²⁴Na in the d5/2–s1/2–d3/2 shell model with a quadrupole force

²⁴Na is modelled as three protons and five neutrons outside an inert ¹⁶O core, in the finite basis of the orbits 0d5/2, 1s1/2 and 0d3/2 at ε = 0, 0.9 and 5.1 MeV. They interact only through the force −0.4 MeV·(r₁r₂/b²)² P₂(cos θ₁₂) between distinct nucleons, for oscillator orbitals of length b. Bound the ground-state energy E, the lowest of 20,564 levels.

Bounds are rounded outwards (lower ones down, upper ones up). Gaps come from the printed numbers, and each set of other percentages is rounded to sum to 100%, counting any unlisted rest.

Diagonal elements of the interaction V, in MeV:
d5/2–d5/2, J = 0…5: −1.12, −0.74, −0.11, 0.46, 0.56, −0.40
d5/2–s1/2, J = 2, 3: 0.16, −0.80 (T = 0) and −0.16, 0.80 (T = 1)
d5/2–d3/2, J = 1…4: −0.87, 0.30, 0.43, −0.40 (T = 0) and −0.70, −0.08, 0.80, −0.16 (T = 1)
s1/2–s1/2, J = 0, 1: 0, 0
s1/2–d3/2, J = 1, 2: −0.80, −0.16 (T = 0) and 0.80, 0.16 (T = 1)
d3/2–d3/2, J = 0…3: −0.98, −0.20, 0.59, −0.20
Between J = 0 pairs in d5/2, s1/2, d3/2, V ≈ [−1.12, −1.39, −0.34; −1.39, 0, −1.13; −0.34, −1.13, −0.98].

Average over all determinants of protons (d5/2)³, neutrons (d5/2)⁵. Pair counts times means of the unrounded V, isospin 0 then 1, are 8.75·(−0.160) + 19.25·0.224 for d5/2–d5/2. With Σε = 0, this centroid gives E ≤ 2.92.

H is the sum over 28 pairs of V + (ε₁ + ε₂)/7, whose lowest eigenvalues, with their (J, T), are at least −2.284 (0, 1), −2.204 (1, 0), −1.680 (3, 0) and −1.470 (2, 1). So E ≥ 28·(−2.284) ≥ −63.96. By Yang's bound one pair state holds at most 8·18/(2·24) = 3 pairs, so filling the multiplets gives E ≥ 9·(−2.284) + 9·(−2.204) + 10·(−1.680) ≥ −57.20.

Minimizing ⟨H⟩ over two-body density matrices that obey necessary conditions gives a lower bound. Coupled to good angular momentum, the matrix has 63 entries, with ⟨T²⟩ ≥ 2. D, Q and G require ⟨O†O⟩ ≥ 0 for O = aa, a†a† and a†a, and T1 and T2 require ⟨O†O + OO†⟩ ≥ 0 for a†a†a† and a†a†a, in blocks labelled by the rank and isospin of O. Where a row's optimum clearly violates a block not yet imposed, one is named. The last row gives up isospin averaging, to fix exactly Z = 3 valence protons.
conditions | blocks, largest size | E ≥ | gap | violated eigenvalue | time
D | 10, 5 | −63.95 | 552% | G(1, 0): −3.8 | 30 ms
DQ | 20, 5 | −63.57 | 549% | G(1, 0): −3.0 | 50 ms
DG | 22, 8 | −15.38 | 79% | T2(5/2, 1/2): −0.22 | 60 ms
DQG | 32, 8 | −15.38 | 79% | T2(5/2, 1/2): −0.22 | 90 ms
+T1 | 45, 22 | −12.77 | 53% | T2(1/2, 1/2): −0.13 | 0.2 s
+T2 | 60, 66 | −10.92 | 35% | – | 1 s
+sharp Z | 64, 130 | −9.91 | 25% | – | 13 s
From above, Hartree–Fock (0.2 s) gives −4.66 and diagonalization (20,564 states, 2 s) gives −7.33. So −9.91 ≤ E ≤ −7.33 MeV, with the lower bound from the +sharp Z row, whose own certificate isn't printed. Gaps to that upper bound are shares of 10.25 MeV, the trial state's gain below the centroid.

In the trial state, the DQG certificate's squares make up its gap of 8.05 MeV (G 58%, D 42%). Of its 12 G blocks, these matter most. Listed, from unrounded values, are the lowest eigenvalue at the DQ optimum, the MeV lost if the block is dropped, its squares' value in the trial state, and the main transitions in its leading square.
block | eigenvalue | loss | value | transitions
(1, 0) | −2.97 | 12 | 0.59 | 41% d3/2→d3/2, 38% d5/2→d5/2, 19% d3/2→d5/2
(1, 1) | −0.71 | 2.7 | 1.60 | 55% d3/2→d5/2, 18% d5/2→d5/2, 17% s1/2→s1/2
(3, 0) | −2.67 | 1.1 | 0.83 | 32% d5/2→s1/2, 30% s1/2→d5/2, 20% d5/2→d5/2
(3, 1) | −0.63 | 0.36 | 0.93 | 32% s1/2→d5/2, 27% d5/2→s1/2, 24% d3/2→d5/2
(2, 0) | −2.77 | 0.31 | 0.69 | 66% d3/2→d5/2, 21% d5/2→d5/2

The orbits' occupations (uncertified), and the number of pairs in the fullest J = 0 isotriplet, with I the total spin:
optimum | d5/2 | s1/2 | d3/2 | pairs | ⟨I²⟩
DQ | 4.99 | 2.13 | 0.88 | 27.09 | −289.6
DQG | 5.39 | 1.66 | 0.95 | 2.05 | 0.2
+T1 | 5.16 | 1.48 | 1.36 | 2.01 | 0.0
+T2 | 5.81 | 1.40 | 0.80 | 1.55 | 0.2
Hartree–Fock | 5.72 | 1.37 | 0.91 | 1.03 | 20.0
diagonalization | 5.69 | 1.34 | 0.97 | 1.19 | 2.0

Neighbouring nuclei, with the same H, have these two lower bounds and upper bound:
nucleus | DQG | +T2, proton number fixed exactly | E ≤
²²Na | −12.87 | −11.14 | −9.21
²³Na | −14.47 | −11.31 | −9.71
²⁴Na | −15.38 | −9.91 | −7.33
²⁵Na | −15.21 | −7.11 | −4.93
²⁶Na | −13.94 | −3.14 | −0.34
Removing a neutron from ²⁴Na changes E by −3.98 to 0.20 MeV. E(²³Na) + E(²⁵Na) − 2E(²⁴Na) is between −3.76 and 5.18, which leaves its sign open.